Lower bounds from smaller clusters, for charges (−3, +4, +1, −2) of masses (2, 1, 1, 1)

Four point charges move in continuous three-dimensional space, with H = Σ pᵢ²/2mᵢ + Σᵢ<ⱼ qᵢqⱼ/rᵢⱼ and ħ = 1. Particles 1 to 4 have charges −3, +4, +1, −2 and masses 2, 1, 1, 1. E is the bottom of the spectrum, at zero total momentum. Labels such as 12 name groups of particles. Bound E by splitting H.

Bounds are rounded outwards (lower ones down, upper ones up). Gaps, and percentages of them, come from the printed numbers.

If H is split into pieces, E is at least the sum of their ground energies. An attraction −g/r with kinetic energy νk²/2, where the momentum k is conjugate to the separation, has the ground energy −g²/(2ν). An isolated pair has ν = 1/mᵢ + 1/mⱼ:
attracting pairs | g | ν | energy alone
12 | 12 | 1.5 | −48
13 | 3 | 1.5 | −3
24 | 8 | 2 | −16
34 | 2 | 2 | −1

Drop the repulsions (14, 23) and divide each particle's kinetic energy equally among its attractions. Rounded down, the pairs get ν₁₂ = ν₁₃ = 0.75; ν₂₄ = ν₃₄ = 1, so E ≥ −½[144/0.75 + 9/0.75 + 64/1 + 4/1] = −136.00. Better, particle 1 gives all to 12; 2 gives all to 12; 3 gives 0.6 to 13 and 0.4 to 34; 4 gives all to 24. Then ν₁₂ = 1.5; ν₁₃ = 0.6; ν₂₄ = 1; ν₃₄ = 0.4, and E ≥ −½[144/1.5 + 9/0.6 + 64/1 + 4/0.4] = −92.50.

At zero total momentum p₁ can be eliminated, and any combination Σcₙpₙ with cⱼ − cᵢ = 1 (and c₁ = 0) is conjugate to the separation of i and j. A semidefinite program picks
k₁₂ = p₂ + 0.35p₃ + 0.5p₄, ν₁₂ = 1.437
k₁₃ = 0.06p₂ + p₃ + 0.14p₄, ν₁₃ = 0.9
k₂₄ = −0.18p₂ + 0.19p₃ + 0.82p₄, ν₂₄ = 1.59
k₃₄ = 0.02p₂ − 0.74p₃ + 0.26p₄, ν₃₄ = 0.647
To three decimals, Σνk² is 1.492p₂² + 1.488p₃² + 1.49p₄² + 0.986p₂·p₃ + 0.989p₂·p₄ + 1.001p₃·p₄, and twice the kinetic energy is 1.5p₂² + 1.5p₃² + 1.5p₄² + p₂·p₃ + p₂·p₄ + p₃·p₄. Unrounded, the latter minus the former is positive semidefinite. So E ≥ −½[144/1.437 + 9/0.9 + 64/1.59 + 4/0.647] ≥ −78.33.

A triple can also keep part of a repulsion. Each takes a positive part of the kinetic form, which fixes its three ν (rounded here, with their shares of the isolated values; the rest of each is spent in triples that lack that pair). Its energy is at least inf (hφ)/φ for its Hamiltonian h and any φ > 0 (Barta). Here log φ is a polynomial of 255 terms in compactified distances, and Bernstein expansions verify the infimum. With optimized shares:
123: potential −1.8/r₁₂ − 3/r₁₃ + 2.88/r₂₃, with ν₁₂ = 0.2240 (15%), ν₁₃ = 0.6189 (41%), ν₂₃ = 0.3225 (16%). Its pair 13 alone would have −7.271, and the triple is above −7.339.
124: potential −10.2/r₁₂ − 7.2/r₂₄ + 6/r₁₄, with ν₁₂ = 1.276 (85%), ν₂₄ = 1.571 (79%), ν₁₄ = 0.984 (66%). Its pair 12 alone would have −40.77, and the triple is above −41.925.
234: potential −0.8/r₂₄ − 2/r₃₄ + 1.12/r₂₃, with ν₂₄ = 0.4020 (20%), ν₃₄ = 1.5542 (78%), ν₂₃ = 0.5553 (28%). Its pair 34 alone would have −1.287, and the triple is above −1.296.
No attraction goes to 134. So E ≥ −7.339 − 41.925 − 1.296 ≥ −50.56.

From above, 200 correlated Gaussians give E ≤ −50.16, in ball arithmetic. Relative to that energy:
pieces | E ≥ | gap | seconds
pairs, equal shares | −136.00 | 171% | –
pairs, tuned shares | −92.50 | 84% | –
pairs, mixed momenta | −78.33 | 56% | 0.03
triples | −50.56 | 0.80% | 74
Thus −50.56 ≤ E ≤ −50.16, from the row for triples. Triples close 99% of the gap that pairs leave.

The rest is uncertified. The triples' own trial energies add up to −50.38, so up to about 45% of their gap comes from bounding them, and the rest from the splitting. With the repulsions dropped, the best triples would give about −76.7. In the Gaussian state the repulsion is 9.66 (14) and 2.70 (23), or 44% of the pairs' gap of 28.17. Each triple's mean in that state exceeds its bound. The last column is the loss, relative to |E|, of the best splitting without that triple and its copies.
triple | mean | excess, over all copies | loss without it
123 | −7.170 | 0.169 | 6.1%
124 | −41.794 | 0.131 | 37%
234 | −1.199 | 0.097 | 1.7%

The relaxations' optimal ⟨1/r⟩, beside the Gaussian state's:
pairs | coupling | pairs' optimum | triples' optimum | Gaussians
12 | −12 | 8.35 | 7.9 | 7.93
13 | −3 | 3.33 | 0.82 | 0.681
14 | +6 | dropped | 1.6 | 1.61
23 | +4 | dropped | 0.75 | 0.676
24 | −8 | 5.03 | 1.8 | 1.74
34 | −2 | 3.09 | 0.99 | 0.784